A Delsarte–Yudin test of the axes through an eigenspace embedding of the Hall–Janko graph as a ground state of 1/r² on ℝP³⁵

N = 100 undirected axes in ℝ³⁶ act as classical particles. Two at an angle θ have the distance r = sin θ. The energy E sums 1/r² over all 4950 pairs, and E₀ is its minimum. The candidate is the axes through the vertices of the Hall–Janko graph, which is distance-regular with intersection array {36, 21; 1, 12}, projected on the eigenspace 6 of its adjacency matrix and normalized.

Bounds are rounded outwards (lower ones down, upper ones up). Unlike other decimals, differences from a bound (also as percentages) use its printed value.

A vertex has 36, 63 others at graph distances 1, 2. The eigenvalue equation for the inner products t_i at distance i reads 36t₁ = 6, 1 + 14t₁ + 21t₂ = 6t₁, so they are 1/6, −1/9. Their squares sum to 25/9 over all vertices, which confirms the dimension 100/(25/9) = 36. For axes these inner products are squared.

With t = cos²θ, a pair has f(t) = 1/(1 − t). The zonal polynomials of ℝP³⁵ are P₁ = (36t − 1)/35, P₂ = (1520t² − 228t + 3)/1295, P₃ = (4928t³ − 1680t² + 120t − 1)/3367, … Decimals are calculated from unrounded values, and then rounded.
t | partners n | f | P₁ | P₂ | P₃
1/81 | 63 | 81/80 | −1/63 | 547/1699299 | 3371/48361131
1/36 | 36 | 36/35 | 0 | −5/2997 | 119/350649
So E/N = ½ Σ n f = 56457/1120. The candidate's structure factors S_k = 1 + Σ n P_k are S₁ = 0, S₂ = 700/729, S₃ = 1.0166, so it's a 1-design. Any configuration's S_k are sums of squares, and for h = Σ c_k P_k,
2E/N = 100c₀ − h(1) + Σ n (f − h) + Σ_(k≥1) c_k S_k.
A bound needs h ≤ f and c₁, c₂, … ≥ 0.

Interpolating f at its own 1/81, 1/81, 1/36, 1/36 gives Newton coefficients 81/80, 6561/6400, 59049/56000, 531441/490000, and h = 1.0302634 + 1.1459698 P₁ + 1.1648872 P₂ + 0.7410225 P₃. It proves E₀/N ≥ 49.4720, and misses the candidate by (c₂S₂ + c₃S₃)/2 ≈ 0.936.

With S₁ = 0 the 99 partners have the mean t = 16/891, so Jensen's inequality suggests a tangent nearby. At t = 1/56, f = 56/55 and f′ = 3136/3025, so the tangent is h = 1120/1089 + (5488/5445) P₁. The slack f − h = (3136/3025)(t − 1/56)²/(1 − t) is nonnegative on [0, 1). Hence E₀/N ≥ (100c₀ − h(1))/2 = (100 × 1120/1089 − 112/55)/2, and
50.40514 ≤ E₀/N ≤ 50.40804.

These bounds differ by 0.00290, which is 0.49% of the 0.592 saved over random positions. Of the slack, 34.7% comes from t = 1/81 and 65.3% from t = 1/36. The candidate is not a ground state: numerical descent reaches a verified E/N ≤ 50.40731, which is below the candidate's E/N by 0.000726, or 25% of the gap. So 50.40514 ≤ E₀/N ≤ 50.40731.